Four charged spinless bosons on a sphere around a monopole

Four charged spinless bosons move on a continuous sphere of radius R = 1 bohr, pierced evenly by three flux quanta (all Landau levels, no Zeeman term). In units of R and ħ²/mR², and with kinetic momenta π, H = Σ½πᵢ² + ΣV over six pairs, with V = 1/r along the chord r. E is the lowest level with L = 0.

Bounds are rounded outwards (lower ones down, upper ones up). Gaps come from the printed numbers.

Shells l = 3/2, 5/2, 7/2, 9/2, … have energies 0.75, 3.25, 6.75, 11.25, … This symmetry first occurs in the configuration (3/2)⁴, and has 1, 1, 2, 1, 2, 1, 1, … multiplets at kinetic energies 3, 5.5, 8, 10.5, 11.5, 13, 13.5, … So r ≤ 2 gives E ≥ 3 + 6 × 0.5 = 6.

In Legendre polynomials 1/r = ΣPₖ and r = 4/3 − (4/5)P₁ − (4/21)P₂ − (4/45)P₃ − … By exchange symmetry and angular momentum J, that state and the first of some other symmetries have these numbers of pairs.
pair | J | ⟨1/r⟩ = ⟨P₀⟩ + ⟨P₁⟩ + … | ⟨r⟩ | L = 0 | L = 2 | L = 3 | L = 4
(3/2)², symmetric | 1 | 1 − 11/25 + 1/25 + 3/175 = 108/175 | 176/105 | 21/5 | 18/5 | 3 | 11/5
(3/2)², symmetric | 3 | 1 + 9/25 + 1/25 + 1/1225 = 1716/1225 | 2288/2205 | 9/5 | 12/5 | 3 | 19/5
For L = 0, first order is 3 + 1 × (2.5920 + 2.5215), so E ≤ 8.114. Bazley's V ≥ Π(ΠV⁻¹Π)⁻¹Π, with Π projecting on this configuration, puts 1/⟨r⟩ for ⟨1/r⟩, giving 3 + 1 × (2.5057 + 1.7347) ≈ 7.240, but the untouched levels start at 5.5, so only that much is proved.

Projecting V + c on all products under a kinetic cut leaves the others above cut − 6c. For example 1/(V + 3.1) ≈ 0.252 − 0.0439P₁ − 0.0309P₂ − 0.0231P₃ − … Against Rayleigh–Ritz there, relative to the Coulomb shift 4.77:
cut | multiplets | c | lower | upper | gap | time
10.5 | 4 | 0.4 | 7.593 | 7.809 | 4.5% | 50 ms
14 | 9 | 1 | 7.647 | 7.788 | 3.0% | 0.13 s
19.5 | 19 | 1.9 | 7.677 | 7.777 | 2.1% | 0.39 s
26.5 | 41 | 3.1 | 7.700 | 7.767 | 1.4% | 2.0 s
At the last cut c = 0 would give 7.669. Altogether 7.700 ≤ E ≤ 7.767. In the trial state's main configurations, the projected (and trial) state has weight 0.945 (0.928) in (3/2)⁴, 0.043 (0.055) in (3/2)³(5/2), 0.010 (0.014) in (3/2)²(5/2)² and 0.001 (0.001) in (3/2)²(5/2)(7/2), and its pairs average P₁ ≈ −0.214 (−0.215), P₂ ≈ −0.038 (−0.048) and P₃ ≈ 0.020 (0.019).

The same method encloses those other symmetries' lowest levels.
symmetry | first in | first order | lowest level | against E
L = 2 | (3/2)⁴ | 3 + 1 × (2.2217 + 3.3620) ≈ 8.584 | [8.09, 8.25] | 0.323 to 0.550 above
L = 3 | (3/2)⁴ | 3 + 1 × (1.8514 + 4.2024) ≈ 9.054 | [8.27, 8.41] | 0.503 to 0.710 above
L = 4 | (3/2)⁴ | 3 + 1 × (1.3577 + 5.3231) ≈ 9.681 | [8.74, 8.92] | 0.973 to 1.220 above